Casimir inequalities for a spin-½ Heisenberg strip with four sites, one triangle and two pendant spins per cell

Each cell n ∈ ℤ has spins aₙ, bₙ, cₙ and dₙ of length ½ (ħ = 1), and

H = Σₙ [aₙ·bₙ + bₙ·cₙ + 2 (bₙ·dₙ + dₙ·bₙ₊₁ + dₙ·dₙ₊₁)].

Bound the ground-state energy per cell, e, in exact rationals by adding angular momenta.

Bounds and percentage ranges are rounded outwards (lower ends down, upper ends up), but a fraction's decimal after ≈ is rounded to the nearest. The gap and percentages come from the printed bounds.

Averaged over n, let x = ⟨aₙ·bₙ + bₙ·cₙ⟩/2, y = ⟨bₙ·dₙ + dₙ·bₙ₊₁⟩/2 and z = ⟨dₙ·dₙ₊₁⟩, so that e = 2x + 4y + 2z. A block here is two groups of spins, with one coupling inside each and one between them. The pairs in a group of total length A add up to [A(A + 1) − Σs(s + 1)]/2, and groups of lengths A ≥ B have a scalar product in [−B(A + 1), AB]. A block's lowest level, averaged over its images under the lattice's symmetries, is a linear inequality on the means, and a linear program combines these.

Single bonds give x ≥ −3/4, y ≥ −3/4 and z ≥ −3/4, so e ≥ −3/2 − 3 − 3/2 = −6.

Blocks of three spins:
- b₁·(a₁ + c₁) ≥ −½×(1 + 1), so x ≥ −1/2 (the last optimum had −3/4).
- (d₁ + b₂ + d₂)² ≥ 3/4 (spin ½ or more) puts its three pairs' sum at or above (3/4 − 3×3/4)/2, so 2y + z ≥ −3/4 (was −9/4).
Then e = 2x + 2(2y + z) ≥ −1 − 3/2 = −5/2 = −2.5. An optimal point is x = −1/2, y = −1/8, z = −1/2. Such blocks of four, five or six gain nothing in x, y and z alone.

Bring in the uncoupled p = ⟨aₙ·dₙ + cₙ·dₙ + dₙ·aₙ₊₁ + dₙ·cₙ₊₁⟩/4 and q = ⟨aₙ·cₙ⟩, which must cancel in the end:
- With d₁ + a₂ + c₂ + d₂ of length 0, 1 or 2, 4 b₂·(d₁ + a₂ + c₂ + d₂) + d₁·a₂ + d₁·c₂ + d₁·d₂ + a₂·c₂ + a₂·d₂ + c₂·d₂ is at least 0 − 3/2 = −3/2, −4 − 1/2 = −9/2 or −6 + 3/2 = −9/2, so 8x + 8y + z + 4p + q ≥ −9/2.
- d₂·(d₁ + d₃) ≥ −½×(1 + 1), so z ≥ −1/2.
- With d₁ + d₂ of length 0 or 1, −2 a₂·(d₁ + d₂) + d₁·d₂ is at least 0 − 3/4 = −3/4 or −1 + 1/4 = −3/4, so z − 4p ≥ −3/4.
- a₁·c₁ ≤ ½×½, so q ≤ 1/4.
Then e = (1/4)(8x + 8y + z + 4p + q) + (2y + z) + (1/2)z + (1/4)(z − 4p) − (1/4)q ≥ −9/8 − 3/4 − 1/4 − 3/16 − 1/16 = −19/8 = −2.375. An optimal point is x = −7/16, y = −1/8, z = −1/2, p = 1/16, q = 1/4.

Bring in the uncoupled r = ⟨bₙ·dₙ₊₁ + dₙ·bₙ₊₂⟩/2 and t = ⟨dₙ·dₙ₊₂⟩, which must cancel in the end:
- With d₁ + b₂ + d₃ of length ½ or 3/2, 3 d₂·(d₁ + b₂ + d₃) + d₁·b₂ + d₁·d₃ + b₂·d₃ is at least −9/4 − 3/4 = −3 or −15/4 + 3/4 = −3, so 4y + 6z + r + t ≥ −3.
- With d₁ + b₂ of length 0 or 1, −2 d₃·(d₁ + b₂) + d₁·b₂ is at least 0 − 3/4 = −3/4 or −1 + 1/4 = −3/4, so y − 2r − 2t ≥ −3/4.
Then e = (1/4)(8x + 8y + z + 4p + q) + (7/10)(2y + z) + (2/15)(4y + 6z + r + t) + (1/15)(y − 2r − 2t) + (1/4)(z − 4p) − (1/4)q ≥ −9/8 − 21/40 − 2/5 − 1/20 − 3/16 − 1/16 = −47/20 = −2.35. An optimal point is x = −17/40, y = −3/20, z = −9/20, p = 3/40, q = 1/4, r = 3/20, t = 3/20.

All two-group blocks of up to six among nine consecutive spins (ordered a₁, b₁, c₁, d₁, a₂, …), with 16 unknowns, stay at −47/20. The uncoupled p, q, r and t were picked with hindsight, by trying subsets of the means in this program's certificate.

From above, take products of blocks in which two groups at full length are coupled to their least total spin. The projection theorem gives the moments, and a bond between blocks has their product. Periods of 1 and 2 cells were searched.
- Single spins, repeated every cell: point a₁, c₁, d₁ up and b₁ down. Then x = −1/4, y = −1/4 and z = 1/4, so e ≤ −1.
- Pairs, repeated every cell: couple b₁ with d₁ to a singlet, so that ⟨b₁·d₁⟩ = −3/4; point a₁, c₁ up. Then x = 0, y = (−3/4 + 0)/2 = −3/8 and z = 0, so e ≤ −3/2 = −1.5.
- Up to five spins, repeated every two cells: couple a₁ + c₁ + d₁ (spin 3/2) with b₁ to total spin 1, pointing up, so that, for example, ⟨a₁·b₁⟩ = −5/12, ⟨aᶻ₁⟩ = 5/12 and ⟨bᶻ₁⟩ = −1/4; likewise a₂ + c₂ + d₂ with b₂, pointing down. Then x = −5/12, y = (−2×5/12 + 2×5/48)/4 = −5/32 and z = −25/144, so e ≤ −65/36 ≈ −1.8056.

Numerically, weighted clusters of 13 spins certify e ≥ −2.181 (1 s for the best cluster tried), and a matrix-product state of bond dimension 32 certifies e ≤ −2.107 (1 s). The gap between the rational bounds −47/20 and −65/36 is 0.544, about 26% of |e| ≈ 2.107. By the numerical bounds, the rational lower bound's own error is 31 to 45% of that gap.

The matrix-product state has x = −0.449, y = −0.133, z = −0.339, p = 0.076, q = 0.250, r = 0.033 and t = 0.106 (uncertified). Its excess over −47/20, which includes its own error, is the sum of each inequality's slack times its multiplier:

inequality | slack | multiplier | product
8x + 8y + z + 4p + q ≥ −9/2 | 0.059 | 1/4 | 0.015
2y + z ≥ −3/4 | 0.145 | 7/10 | 0.102
4y + 6z + r + t ≥ −3 | 0.573 | 2/15 | 0.076
y − 2r − 2t ≥ −3/4 | 0.339 | 1/15 | 0.023
z − 4p ≥ −3/4 | 0.107 | 1/4 | 0.027
q ≤ 1/4 | 0.000 | 1/4 | 0.000

These products, from the rounded means, add up to 0.243.